How much charge puts SiF²²⁺'s 2pπ level at −50?

An electron in ℝ³ has H = −½Δ − λ(14/r_A + 9/r_B) in atomic units, with A and B fixed 0.2 apart. 2pπ is the lowest level with axial angular momentum 1. We enclose the coupling λ at which its energy is −50.

Bounds are rounded outwards (lower ones down, upper ones up), and the denominator ⟨P·WP⟩ is rounded down. Gaps come from the printed bounds.

Put ξ = (r_A+r_B)/0.2, η = (r_B−r_A)/0.2 and ψ = (x+iy)e^(−ξ)P(ξ,η), with AB along z. Times 2r_Ar_B, the equation becomes LP = λWP, with W = 4.6ξ + η ≥ 3.6 and
LP = −(ξ²−1)(P_ξξ − 2P_ξ) − 4ξ(P_ξ − P) − (1−η²)(P_ηη − P) + 4ηP_η.
L is symmetric for the weight [(ξ²−1)(1−η²)]e^(−2ξ), under which ξ and η are independent, with ⟨ξ⟩ = 13/6, ⟨ξ²⟩ = 16/3, ⟨ξ³⟩ = 15, ⟨ξ⁴⟩ = 289/6, ⟨η²⟩ = 1/5, ⟨η⁴⟩ = 3/35, ⟨η⁶⟩ = 1/21 and ⟨η⁸⟩ = 1/33.

λ is the lowest eigenvalue of this problem, and Temple's bound needs a floor ρ under the second. The values of 1/λ are the eigenvalues of the attraction relative to −½Δ + 50. For one charge Z they are (1/10)Z times 1/2 (once), 1/3, 1/4, …, from hydrogen's levels at m = 1. By Weyl's inequality, the sum's second is at most A's second plus B's first. So 1/λ₂ ≤ (7/5)(1/3) + (9/10)(1/2), and ρ = 12/11 will do. Adding the two top ones already gives λ ≥ 20/23.

L acts as
L(1) = 1 + 4ξ − η²,
L(η) = 5η + 4ξη − η³,
L(ξη²) = −2ξ − 2η² + 7ξη² + 6ξ²η² − ξη⁴,
L(ξ) = −2 − 3ξ + 6ξ² − ξη²,
so P = 19 + ξ + 5η + ξη² has LP = 17 + 71ξ + 25η + 6ξ² + 20ξη − 21η² + 6ξη² − 5η³ + 6ξ²η² − ξη⁴ and WP = 87.4ξ + 19η + 4.6ξ² + 24ξη + 5η² + 4.6ξ²η² + ξη³.
Then ⟨P·LP⟩/⟨P·WP⟩ ≈ 4635.441/4913.224, the mean, is between 0.94346 and 0.94347, so λ ≤ 0.94347. The residual f = LP − 0.94WP is
17 − 11.156ξ + 7.14η + 1.676ξ² − 2.56ξη − 25.7η² + 6ξη² − 5η³ + 1.676ξ²η² − 0.94ξη³ − ξη⁴.
Averaged over η, f² is about 176.12 − 256.54ξ + 147.67ξ² − 39.575ξ³ + 4.1733ξ⁴, and its exact coefficients give ⟨f²⟩ ≤ 15.3. The variance is at most ⟨f²/W⟩/⟨P·WP⟩, and W ≥ 3.6 puts that under 15.3/(3.6×4913.224) ≤ 0.000866. Temple's bound, mean − variance/(ρ − mean), is λ ≥ 0.94346 − 0.000866/(12/11 − 0.94347) ≥ 0.9375.

Goerisch's device recovers what W ≥ 3.6 wastes: for any polynomial w, ⟨f²/W⟩ ≤ 2⟨fw⟩ − ⟨Ww²⟩ + ⟨(f−Ww)²⟩/3.6. From 4.25 at w = 0, the best w of degrees (0,1) in ξ and η gives 3.77 (λ ≥ 0.93825), (1,2) gives 2.08 (λ ≥ 0.94058), (1,4) gives 1.98 (λ ≥ 0.94072), (2,6) gives 1.50 (λ ≥ 0.94138) and (4,8) gives 1.36 (λ ≥ 0.94158).

At w = 0, dropping any term but the 19 from 19 + ξ + 5η + ξη² leaves [0.908, 0.949] without 5η, [0.929, 0.945] without ξη² and [0.931, 0.945] without ξ.

Lehmann's method maximizes Temple's bound over all P of given degrees in ξ and η, still with ρ = 12/11. The small w has the same degrees as P, and the large w, which the gap refers to, one more in ξ and two more in η. Each row raises whichever degree turns out to help more.
degrees | λ ≥ (small w) | λ ≥ (large w) | λ ≤ | gap/λ | time
(0,0) | 0.892 | 0.924 | 0.950 | 2.8% | 1 ms
(0,1) | 0.920 | 0.933 | 0.946 | 1.4% | 2 ms
(1,1) | 0.9316 | 0.9386 | 0.9440 | 0.57% | 4 ms
(1,2) | 0.94193 | 0.94259 | 0.94331 | 0.076% | 7 ms
(2,2) | 0.94281 | 0.94304 | 0.94326 | 0.023% | 20 ms
(2,3) | 0.94305 | 0.94313 | 0.94325 | 0.013% | 30 ms
(3,3) | 0.943192 | 0.943213 | 0.943238 | 0.0027% | 40 ms
(4,3) | 0.9432187 | 0.9432281 | 0.9432370 | 0.00094% | 70 ms
(4,4) | 0.9432284 | 0.9432318 | 0.9432368 | 0.00053% | 0.1 s

By scaling, charges 14 and 9 at the distance 0.2λ have the energy (−50)/λ². By the virial theorem, distance times energy falls as they part, so SiF²²⁺ at 0.2 has 2pπ below (−50)/0.943237 ≤ −53.00.